Exactly solvable pieces for the spin-1/2 Heisenberg model on the rhombus-decorated trellis lattice, J = (1, 2/3, 1/4)

Spins 1/2 sit on the infinite trellis lattice with every bond replaced by two paths of two bonds. Its 2D cell has twelve sites (A1, A2, B1 to B4, C1 to C4, D1, D2), and B1(1,0) is B1 shifted by (1,0) cells. Each cell's 20 bonds form three symmetry classes:
class 1, J₁ = 1: A1–B1, A1–B1(1,0), A1–B2, A1–B2(−1,0), A2–B3, A2–B3(1,0), A2–B4, A2–B4(1,0) (making one-dimensional strands)
class 2, J₂ = 2/3: A1–C1, A1–C2, A1–C3, A1–C4(1,0), A2–C1(−1,0), A2–C2, A2–C3, A2–C4 (making one-dimensional strands)
class 3, J₃ = 1/4: A1–D1(0,1), A1–D2(0,1), A2–D1, A2–D2 (making squares)
H = Σ J Sᵢ·Sⱼ counts each bond once, with ħ = 1. Bound the ground-state energy per site, e.

Decimal bounds are rounded outwards (lower ones down, upper ones up). Gaps and percentages come from the printed numbers.

Let cₖ be the mean of ⟨S·S⟩ over class k. The classes have 2/3, 2/3 and 1/3 bonds per site, so e = (2/3)c₁ + (4/9)c₂ + (1/12)c₃. An operator inequality on a small piece, averaged over its symmetry copies, constrains c₁, c₂ and c₃ in any state. Minimizing e under such constraints gives a lower bound. A piece's sites are numbered as listed, and a sum of spins shares its letter with its quantum number.

Single bonds allow −3/4 ≤ c₁, c₂, c₃ ≤ 1/4, so e ≥ −43/48, with the optimum c = (−3/4, −3/4, −3/4).

Stars.
(a) On the four-arm star {A1, B1, B2, B1(1,0), B2(−1,0)}, K = S₂+S₃+S₄+S₅ and T = S₁+K give S₁·K = (1/2)T(T+1) − (1/2)K(K+1) − 3/8, with minimum −3/2 at (K, T) = (2, 3/2) (next −1 at (1, 1/2), then 0 at (0, 1/2)). Its four bonds of class 1 give 4c₁ ≥ −3/2, which the last optimum's −3 violates.
(b) On the six-arm star {A1, B1, B2, B1(1,0), B2(−1,0), D1(0,1), D2(0,1)}, K = S₂+…+S₇ and T = S₁+K give S₁·K = (1/2)T(T+1) − (1/2)K(K+1) − 3/8, with minimum −2 at (K, T) = (3, 5/2) (next −3/2 at (2, 3/2), then −1 at (1, 1/2)). Its bonds 1–2, 1–3, 1–4, 1–5 (class 1) and 1–6, 1–7 (class 3) give 4c₁ + 2c₃ ≥ −2, which the last optimum's −9/2 violates.
(c) On the eight-arm star {A1, B1, B2, C1, C2, C3, B1(1,0), B2(−1,0), C4(1,0)}, K = S₂+…+S₉ and T = S₁+K give S₁·K = (1/2)T(T+1) − (1/2)K(K+1) − 3/8, with minimum −5/2 at (K, T) = (4, 7/2) (next −2 at (3, 5/2), then −3/2 at (2, 3/2)). Its bonds 1–2, 1–3, 1–7, 1–8 (class 1) and 1–4, 1–5, 1–6, 1–9 (class 2) give 4c₁ + 4c₂ ≥ −5/2, which the last optimum's −6 violates.
By (a), (b) and (c), e = (1/72)(4c₁) + (1/24)(4c₁ + 2c₃) + (1/9)(4c₁ + 4c₂) ≥ −1/48 − 1/12 − 5/18 = −55/144, now at c = (−3/8, −1/4, −1/4).

Complete multipartite pieces.
(d) On the square {A1, A2, C2, C3} (opposite corners first), K = S₁+S₂, L = S₃+S₄ and T = K+L give K·L = (1/2)T(T+1) − (1/2)L(L+1) − (1/2)K(K+1), with minimum −2 at (K, L, T) = (1, 1, 0) (next −1 at (1, 1, 1)). Its four bonds of class 2 give 4c₂ ≥ −2, which the last optimum's −1 satisfies.
They gain nothing, as c = (−3/8, −1/4, −1/4) still satisfies all 3 inequalities kept for these pieces. The others are 4c₁ ≥ −2, from equal weights on the square {A1, A1(1,0), B2, B1(1,0)} (opposite corners first); and 4c₃ ≥ −2, from equal weights on the square {A1, A2(0,1), D1(0,1), D2(0,1)} (opposite corners first).

Trial states give upper bounds.
Put B1, B2, B3, B4, C1, C2, C3, C4, D1 and D2 down and A1 and A2 up in every cell. Then 8 of 8, 8 of 8 and 4 of 4 bonds are antiparallel, so c = (−1/4, −1/4, −1/4) and e ≤ −43/144 < −0.2986.
On each antiparallel bond of class 1 or 2, with i up and j down, now apply exp(−2iθ SˣᵢSʸⱼ), and write s = sin θ, u = cos θ. These gates commute, and a partner of spin S shortens a site's mean spin by u^(2S). Summing 2S over a site's partners gives m = 8 (A1, A2), 2 (B1, B2, B3, B4, C1, C2, C3, C4) and 0 (D1, D2). With g = uᵐ⁻¹, a gated bond's ⟨S·S⟩ is multiplied by gᵢgⱼ + s(gᵢ + gⱼ), and any other's by u^(2S) for each partner that its ends don't share:
  c₁ = −(1/4)u⁸ − (1/4)su − (1/4)su⁷
  c₂ = −(1/4)u⁸ − (1/4)su − (1/4)su⁷
  c₃ = −(1/4)u⁸
At s = 0.2, c ≈ (−0.3047, −0.3047, −0.2123) and e ≤ −0.3562.

Each row keeps the pieces above it, except in the last column. Gaps run from the exact fractions above to the −0.3562 of the gated state, relative to its magnitude.
pieces added | inequalities kept for these pieces (the strongest for each left side) | e ≥ | gap | e ≥ from these and single bonds
single bonds | 6 | −0.8959 | 151% | −0.8959
stars | 21 | −0.3820 | 7.2% | −0.3820
complete multipartite pieces | 3 | −0.3820 | 7.2% | −0.5973
The last column also rests on:
  for complete multipartite pieces, e = (1/9)(4c₂) + (1/6)(4c₁) + (1/48)(4c₃) ≥ −2/9 − 1/3 − 1/24 = −43/72
Of the inequalities kept in all rows together, 18 aren't printed above, as no bound in the table needs them.

So −0.3820 ≤ e ≤ −0.3562. The gated state leaves slack 0.2812 in (a), 0.3566 in (b) and 0.0624 in (c). Multiplied by 1/72, 1/24 and 1/9, that is 15%, 58% and 27% of the gap of 0.0258. With e ≤ −0.3562, single bonds and the lettered inequalities force −0.375 ≤ c₁ ≤ −0.107; −0.500 ≤ c₂ ≤ −0.192; c₃ ≤ 0.059.

Varying J₂ alone also uses:
  4c₂ ≥ −3/2, from equal weights on the four-arm star {A1, C1, C2, C3, C4(1,0)}
  4c₁ + 4c₂ + 2c₃ ≥ −3, from equal weights on the ten-arm star {A1, B1, B2, C1, C2, C3, B1(1,0), B2(−1,0), C4(1,0), D1(0,1), D2(0,1)}
The bound is then a broken line:
J₂ | optimal c | e ≥
0 to 1 | (−3/8, −1/4, −1/4) | −13/48 − (1/6)J₂
1 to 2 | (−1/4, −3/8, −1/4) | −3/16 − (1/4)J₂